An electron in an orthorhombic nanocrystal with 16 facets

In nm, the crystal is cut out by x ≤ 3, y ≤ 3, x + z ≤ 4 and x + y + z ≤ 5, with their images under all sign changes. Bound the lowest eigenvalue λ of the continuum −∇² with hard walls, and the confinement energy 38.1λ/m meV for an effective mass of m = 0.13 electron masses.

Bounds are rounded outwards (lower ones down, upper ones up). Gaps, percentages and energies in meV come from the printed bounds.

facet | copies | corners | area | distance from (0, 0, 0) | copies×area/distance
x = 3 | 2 | (3, −1, −1), (3, 1, −1), (3, 2, 0), (3, 1, 1), (3, −1, 1), (3, −2, 0) | 6 | 3 | 4
y = 3 | 2 | (−2, 3, 0), (0, 3, 2), (2, 3, 0), (0, 3, −2) | 8 | 3 | 16/3
x + z = 4 | 4 | (3, −1, 1), (3, 1, 1), (0, 1, 4), (0, −1, 4) | 6√2 | 2√2 | 12
x + y + z = 5 | 8 | (3, 1, 1), (3, 2, 0), (2, 3, 0), (0, 3, 2), (0, 1, 4) | 11√3/2 | 5√3/3 | 132/5

The volume is 12 + 16 + 32 + 220/3 = 400/3, and a ball of that volume has a lower level (Faber–Krahn), so λ ≥ 0.9826. A trial state that is constant on scaled copies of the surface gives λ ≤ π²Σ(area/distance)/(3×volume) ≈ π²×47.733/(3×133.33), at most 1.178.

The section at height z or −z has the area S = 34 − 4z − 2z² for 0 ≤ z ≤ 1, 40 − 12z for 1 ≤ z ≤ 2 and 48 − 20z + 2z² for 2 ≤ z ≤ 4. By Faber–Krahn in the plane it costs at least V = (2.4048255…)²π/S, so the lowest level of −f″ + Vf is a lower bound. With each slab's least V, integrate −f″ + Vf = 0.896f downwards from f(4) = 0:

down to z | largest S | V ≥ | −f′/f
3.75 | 1.125 | 16.1 | 5.19
3.5 | 2.500 | 7.26 | 3.07
3.25 | 4.125 | 4.40 | 2.27
3 | 6.000 | 3.02 | 1.80
2.75 | 8.125 | 2.23 | 1.48
2.5 | 10.50 | 1.73 | 1.23
2.25 | 13.13 | 1.38 | 1.04
2 | 16.00 | 1.13 | 0.871
1.75 | 19.00 | 0.956 | 0.727
1.5 | 22.00 | 0.825 | 0.600
1.25 | 25.00 | 0.726 | 0.485
1 | 28.00 | 0.648 | 0.377
0.75 | 29.88 | 0.608 | 0.278
0.5 | 31.50 | 0.576 | 0.184
0.25 | 32.88 | 0.552 | 0.093
0 | 34.00 | 0.534 | 0.0021

With no node and f still growing at the middle, λ ≥ 0.896. Among states even under x → −x, y → −y and z → −z, Liu's Crouzeix–Raviart bound (9330 faces) puts the first two levels above 0.982 and 2.76. Given the second, Lehmann–Goerisch turns each Ritz upper bound into a lower one, here with polynomials on 77 tetrahedra:

degree | functions | lower | upper | gap/upper | time
2 | 112 | 1.026 | 1.040 | 1.3% | 10 ms
3 | 365 | 1.03075 | 1.03152 | 0.075% | 30 ms
4 | 852 | 1.03100 | 1.03120 | 0.019% | 80 ms
6 | 2836 | 1.031082 | 1.031111 | 0.0028% | 0.5 s

With 1.031082 ≤ λ ≤ 1.031111, the energy is 302.186 to 302.195 meV, of which Faber–Krahn proves 95% and the slices 87%. The lowest level that is odd under x → −x lies in [2.15718, 2.15795], by the same method, so it is 330.02 to 330.26 meV higher. The lowest level that is odd under y → −y lies in [2.06609, 2.06650], by the same method, so it is 303.32 to 303.46 meV higher. The lowest level that is odd under z → −z lies in [2.06736, 2.06791], by the same method, so it is 303.70 to 303.88 meV higher.